Nine spin-½ electrons on Haldane's sphere at 2l = 9 with V₀ and V₁ repulsion, total spin 1/2

N = 9 spin-½ electrons share the 10 orbitals of one Landau level on a sphere, a finite shell with l = 9/2. That is one flux quantum above the value 2l = N − 1 of the ferromagnetic ν = 1 state. With n_m the number of pairs of angular momentum 2l − m (spin triplets for odd m, singlets otherwise), and Haldane's pseudopotentials V_m as coefficients,
H = n₀ + 0.5 n₁.
Bound the lowest energy E with total spin S = 1/2.

After allowing for any numerical error, bounds are rounded outwards (lower ones down, upper ones up), and the certificate's constant down. Gaps come from the printed numbers.

The 10 numbers n_m ≥ 0 sum to 36, of which S(S + 1)/2 + 3N(N − 2)/8 = 24 are triplets. Spread evenly over the pair states they give 8.68, the mean energy of all 27,720 states with S = S_z = 1/2. The best S = 1/2 vector in 3,067 occupation states (0.1 s) gives E ≤ 5.67. Gaps to the upper bound are given as shares of the 3.01 gained below that mean.

Minimizing ⟨H⟩ over mean n_m, under conditions that every state obeys, bounds E from below. The rank-k density multipole has the square G_k = 9 + 2 Σ R_k(m) n_m ≥ 0, where the 6j symbol in R_k(m) = 10(−1)^m{9/2 9/2 9−m; 9/2 9/2 k} makes it a polynomial in x = (9 − m)(10 − m)/49.5 − 1: R₁ = x, R₂ = (99 x² + 2 x − 33)/64. The spin density gives G′_k = 27 + 2 (Σ_triplet − 3 Σ_singlet) R_k n_m ≥ 0.
The G_k with k ≤ 1 leave the bound at the trivial 0.
With G₁ and G₂ alone, the minimum 3.18 has n₁ ≈ 6.37, n₂ = 12, n₃ ≈ 10.21 and n₉ ≈ 7.42, where R₂ ≈ −0.182, −0.485, −0.485, 1.000 and G₁ = G₂ = 0.
With G₁, …, G₃ alone, the minimum 3.81 has n₀ ≈ 3.48, n₁ ≈ 0.669, n₂ ≈ 8.52, n₃ ≈ 17.16 and n₉ ≈ 6.17, where R₃ ≈ 0.294, −0.490, −0.261, 0.186, −1.000 and G₁ = G₂ = G₃ = 0.
With G₁, …, G₈ alone, the minimum 3.90 has n₀ ≈ 2.84, n₁ ≈ 2.13, n₂ ≈ 9.16, n₃ ≈ 14.59, n₇ ≈ 4.08 and n₉ ≈ 3.20, where R₇ ≈ 0.002, −0.021, 0.105, −0.288, 0.485, −1.000 and G₁ = G₂ = G₃ = G₇ = 0.
With G₁, …, G₉ alone, the minimum 4.00 has n₀ ≈ 2.77, n₁ ≈ 2.46, n₂ ≈ 8.57, n₃ ≈ 14.99, n₇ ≈ 3.66, n₈ ≈ 0.654 and n₉ ≈ 2.90, where R₉ ≈ 1×10⁻⁵, −0.0002, 0.002, −0.010, −0.545, 0.818, −1.000 and G₁ = G₂ = G₃ = G₇ = G₉ = 0.
Each row gives the bound, and the multipole that its minimum violates most (relative to its constant term), both from unrounded n_m.
conditions | E ≥ | gap | worst multipole | time
G_k, k ≤ 1 | 0.00 | 188% | G₂ = −24 | <1 ms
G_k, k ≤ 2 | 3.18 | 83% | G₃ = −15 | <1 ms
G_k, k ≤ 3 | 3.81 | 62% | G₇ = −11 | <1 ms
G_k, k ≤ 4 | 3.81 | 62% | G₇ = −11 | <1 ms
G_k, k ≤ 5 | 3.81 | 62% | G₇ = −11 | <1 ms
G_k, k ≤ 6 | 3.81 | 62% | G₇ = −11 | <1 ms
G_k, k ≤ 8 | 3.90 | 59% | G′₁ = −10 | 1 ms
G_k, k ≤ 9 | 4.00 | 55% | G′₁ = −4.1 | 1 ms
all G_k, G′_k | 4.09 | 52% | all ≥ 0 | 2 ms

A rounded certificate for the full linear program subtracts
0.328 G₁ + 0.209 G₂ + 0.02 G₃ + 0.031 G′₅ + 0.013 G′₆ + 0.082 (triplets − 24)
from H, leaving the constant −4.2330 and pair energies ≥ 0.2308. So E ≥ 36·0.2308 − 4.2330 ≥ 4.07. The best trial state's excess of 1.60 over that sits, by unrounded values, in G′₅ (22%), G₂ (20%), n₆ (15%), n₅ (14%), n₄ (11%) and G′₆ (9%), with the other 9% in smaller terms. The unrounded certificate, which isn't printed, proves the stronger 4.09.

For cubic O, O†O + OO† has no three-body part, so it constrains the n_m too. Its positivity for O = a†a†a† (T1: 22 blocks up to 3×3, 20 ms) gives 4.86 (gap 27%). Adding O = a†a†a (T2: 27 blocks up to 10×10, 60 ms) gives 5.19 (gap 16%). In all, 5.19 ≤ E ≤ 5.67, with the lower bound from the run with T2, whose own certificate isn't printed.

The mean n_m at each optimum, and the structure factor from all the unrounded n_m (uncertified):
m | x | spread evenly | linear program | + T1, T2 | best trial
0 | 0.82 | 4.15 | 2.69 | 2.21 | 2.04
1 | 0.45 | 9.07 | 2.81 | 5.96 | 7.25
2 | 0.13 | 3.27 | 8.06 | 6.66 | 5.44
3 | −0.15 | 6.93 | 15.25 | 9.18 | 7.97
4 | −0.39 | 2.40 | 0 | 1.88 | 2.57
5 | −0.60 | 4.80 | 0 | 4.34 | 5.11
6 | −0.76 | 1.53 | 0 | 0.63 | 1.32
7 | −0.88 | 2.67 | 3.43 | 3.44 | 3.01
8 | −0.96 | 0.65 | 1.25 | 0.61 | 0.62
9 | −1.00 | 0.53 | 2.51 | 1.08 | 0.66
G_k/9 for k = 1, …, 9, linear program: 0, 0, 0, 3.30, 0.80, 0.26, 0.05, 1.03, 0.22.
+ T1, T2: 0.001, 0.12, 0.48, 1.52, 0.95, 0.73, 0.59, 0.64, 0.37.
Best trial: 0.003, 0.17, 0.62, 0.99, 0.87, 0.75, 0.66, 0.61, 0.55.

The same conditions, spin by spin:
S | E ≥ | E ≤
1/2 | 5.19 | 5.67
3/2 | 5.31 | 5.86
5/2 | 5.52 | 6.00
7/2 | 5.81 | 6.25
9/2 | 6.33 | 6.81
The ground state must have S = 1/2, 3/2 or 5/2. A Zeeman term −B S_z forces S = 9/2 when B > 1.00, and can't when 0 ≤ B < 0.16.